Limits on short-range order in an alloy on the square-octagon lattice

The infinite square-octagon lattice consists of the integer points (x, y) with exactly one coordinate divisible by 3, with metric R² = x² + y². A fraction θ of the sites hold solute atoms (n = 1), and the rest host atoms (n = 0). Each symmetry class of pairs has a mean P = ⟨nᵢnⱼ⟩ and a Warren–Cowley parameter α = (P − θ²)/(θ − θ²).

class | R² | example | pairs per site
1 | 1 | (1,0) to (2,0) | 1/2
2 | 2 | (1,0) to (0,1) | 1
3 | 4 | (−1,0) to (1,0) | 1/2
4 | 5 | (2,0) to (0,1) | 2

Bound α₄ from both sides, over all arrangements with (θ, α₁, α₂, α₃) = (1/6, −0.2, −0.15, 0.1), (1/2, −0.4, −0.2, −0.4), (1/2, −0.8, −0.5, 0.05), (1/4, 0.5, 0.15, −0.05) or (1/6, 0.05, −0.1, −0.1).

An inequality that holds in every state of a small cluster can be averaged over all the cluster's symmetry images. That makes it a linear constraint on the moments (θ, P₁, P₂, P₃, P₄) in any configuration, periodic or not. Below, a, b, c, … are the values on a cluster's sites, in order, and brackets give the classes of their pairs. Coexisting domains of periodic structures attain any weighted mean of their moments.

For (1/6, −0.2, −0.15, 0.1), P = (1 + 5α)/36.
Trivially P₁ ≥ 0, so α₁ ≥ −1/5. Let I be the pure host, with moments (0, 0, 0, 0, 0). Let II be solute atoms only where x − y ≡ 1, 5 mod 9 (12-site cell), with moments (1/3, 0, 1/6, 0, 0). The mixture (1/2) I + (1/2) II attains it.
On the pair a (1,0), b (2,0) [in class 1], L₁ = ⟨b(1−a)⟩ = θ − P₁ ≥ 0.
P₁ = θ − L₁ ≤ 1/6, so α₁ ≤ 1. Let III be the pure solute, with moments (1, 1, 1, 1, 1). The mixture (5/6) I + (1/6) III attains it.

Now fix α₁ = −0.2, so that P₁ = 0.
Trivially P₂ ≥ 0, so α₂ ≥ −1/5. Let IV be solute atoms only where 3x + y ≡ 0, 1, 5 mod 6 (8-site cell), with moments (1/2, 0, 0, 1/2, 1/2). The mixture (2/3) I + (1/3) IV attains it.
On (1,0), (0,1) [in class 2], L₂ = ⟨b(1−a)⟩ = θ − P₂ ≥ 0.
P₂ = θ − L₂ ≤ 1/6, so α₂ ≤ 1. Let V be solute atoms only where x + y ≡ 0 mod 2 (8-site cell), with moments (1/2, 0, 1/2, 1/2, 0). The mixture (2/3) I + (1/3) V attains it.

Now fix α₂ = −0.15, so that P₁ = 0 and P₂ = 1/144.
Trivially P₃ ≥ 0, so α₃ ≥ −1/5. Let VI be solute atoms only where x ≡ 1 mod 3 (4-site cell), with moments (1/4, 0, 0, 0, 0). The mixture (25/72) I + (11/18) VI + (1/24) II attains it.
On (−1,0), (1,0) [in class 3], L₃ = ⟨a(1−b)⟩ = θ − P₃ ≥ 0.
P₃ = θ − L₃ ≤ 1/6, so α₃ ≤ 1. The mixture (2/3) I + (23/72) IV + (1/72) V attains it.

Now fix α₃ = 0.1, so that P₁ = 0, P₂ = 1/144 and P₃ = 1/24.
Trivially P₄ ≥ 0, so α₄ ≥ −1/5. Let VII be solute atoms only where 3x + y ≡ 0 mod 6 (8-site cell), with moments (1/4, 0, 0, 1/4, 0). The mixture (25/72) I + (1/2) VI + (5/36) VII + (1/72) V attains it.
On the triangle a (−1,0), b (1,0), c (0,2) [ab in class 3; ac, bc in 4], the integer N = a+b−c has ⟨N⟩ = θ and ⟨N²⟩ = 3θ + 2P₃ − 4P₄, so N(N−1) ≥ 0 gives L₄ = θ + P₃ − 2P₄ ≥ 0.
P₄ = (θ + P₃ − L₄)/2 ≤ 5/48, so α₄ ≤ 11/20. Let VIII be solute atoms only at (0,1), (1,3), with periods (3,3), (3,−3) (8-site cell), with moments (1/4, 0, 0, 0, 1/8). Let IX be solute atoms only where x + y ≡ 2 mod 3 (4-site cell), with moments (1/2, 0, 1/4, 0, 1/4). The mixture (4/9) I + (4/9) VIII + (1/12) IV + (1/36) IX attains it. These bounds on α₄ span 63% of a lone pair's range, −1/5 to 1.

For (1/2, −0.4, −0.2, −0.4), P = (1 + α)/4, so P₁ = 3/20, P₂ = 1/5 and P₃ = 3/20.
On the sites of L₄, (a+b+c−1)(a+b+c−2) ≥ 0 gives L₅ = 1 − 3θ + P₃ + 2P₄ ≥ 0.
P₄ = (3θ + L₅ − 1 − P₃)/2 ≥ 7/40, so α₄ ≥ −3/10. Let X be solute atoms only where x ≡ 1, 2 mod 3 (4-site cell), with moments (1/2, 1/2, 0, 1/2, 0). Let XI be solute atoms only where x − y ≡ 1, 2 mod 6 (8-site cell), with moments (1/2, 1/2, 1/4, 0, 1/4). The mixture (13/20) IX + (1/20) V + (1/4) X + (1/20) XI attains it.
P₄ = (θ + P₃ − L₄)/2 ≤ 13/40, so α₄ ≤ 3/10. The mixture (1/40) I + (1/4) IV + (9/20) IX + (1/4) XI + (1/40) III attains it. These bounds on α₄ span 30% of a lone pair's range, −1 to 1.

For (1/2, −0.8, −0.5, 0.05), P = (1 + α)/4, so P₁ = 1/20, P₂ = 1/8 and P₃ = 21/80.
On (1,0), (2,0), (0,1) [ab in 1; ac in 2; bc in 4], (a+b+c−1)(a+b+c−2) ≥ 0 gives L₆ = 1 − 3θ + P₁ + P₂ + P₄ ≥ 0.
P₄ = 3θ + L₆ − 1 − P₁ − P₂ ≥ 13/40, so α₄ ≥ 3/10. The mixture (33/80) IV + (19/40) IX + (1/80) V + (1/10) X attains it.
P₄ = (θ + P₃ − L₄)/2 ≤ 61/160, so α₄ ≤ 21/40. The mixture (1/160) I + (41/80) IV + (31/80) IX + (7/80) XI + (1/160) III attains it. These bounds on α₄ span 11% of a lone pair's range, −1 to 1. They rule out α₄ = 0.

For (1/4, 0.5, 0.15, −0.05), P = (1 + 3α)/16, so P₁ = 5/32, P₂ = 29/320 and P₃ = 17/320.
On a (0,−1), b (1,0), c (2,0), d (0,1) [bc in 1; ab, bd in 2; ad in 3; ac, cd in 4], N = a−b+c+d has ⟨N⟩ = 2θ and ⟨N²⟩ = 4θ − 2P₁ − 4P₂ + 2P₃ + 4P₄, so N(N−1) ≥ 0 gives L₇ = θ − P₁ − 2P₂ + P₃ + 2P₄ ≥ 0.
P₄ = (P₁ + 2P₂ + L₇ − θ − P₃)/2 ≥ 11/640, so α₄ ≥ −29/120. Let XII be solute atoms only where x + 3y ≡ 1, 2 mod 6 (8-site cell), with moments (1/4, 1/4, 0, 0, 0). The mixture (69/320) I + (39/80) XII + (39/320) II + (17/160) V + (11/160) XI attains it.
P₄ = (θ + P₃ − L₄)/2 ≤ 97/640, so α₄ ≤ 19/40. The mixture (15/32) I + (1/16) VIII + (17/160) IV + (1/20) IX + (5/16) XI attains it. These bounds on α₄ span 54% of a lone pair's range, −1/3 to 1.

For (1/6, 0.05, −0.1, −0.1), P = (1 + 5α)/36, so P₁ = 5/144, P₂ = 1/72 and P₃ = 1/72.
Trivially P₄ ≥ 0, so α₄ ≥ −1/5. The mixture (13/36) I + (17/36) VI + (5/36) XII + (1/36) V attains it.
On the sites of L₇, N = a+b−c+d has ⟨N⟩ = 2θ and ⟨N²⟩ = 4θ − 2P₁ + 4P₂ + 2P₃ − 4P₄, so N(N−1) ≥ 0 gives L₈ = θ − P₁ + 2P₂ + P₃ − 2P₄ ≥ 0.
P₄ = (θ − P₁ + 2P₂ + P₃ − L₈)/2 ≤ 25/288, so α₄ ≤ 17/40. The mixture (5/12) I + (17/36) VIII + (1/36) XII + (1/36) IV + (1/18) XI attains it. These bounds on α₄ span 52% of a lone pair's range, −1/5 to 1.

The searches whose results were kept took 0.01 s, with candidate clusters and inequalities already listed.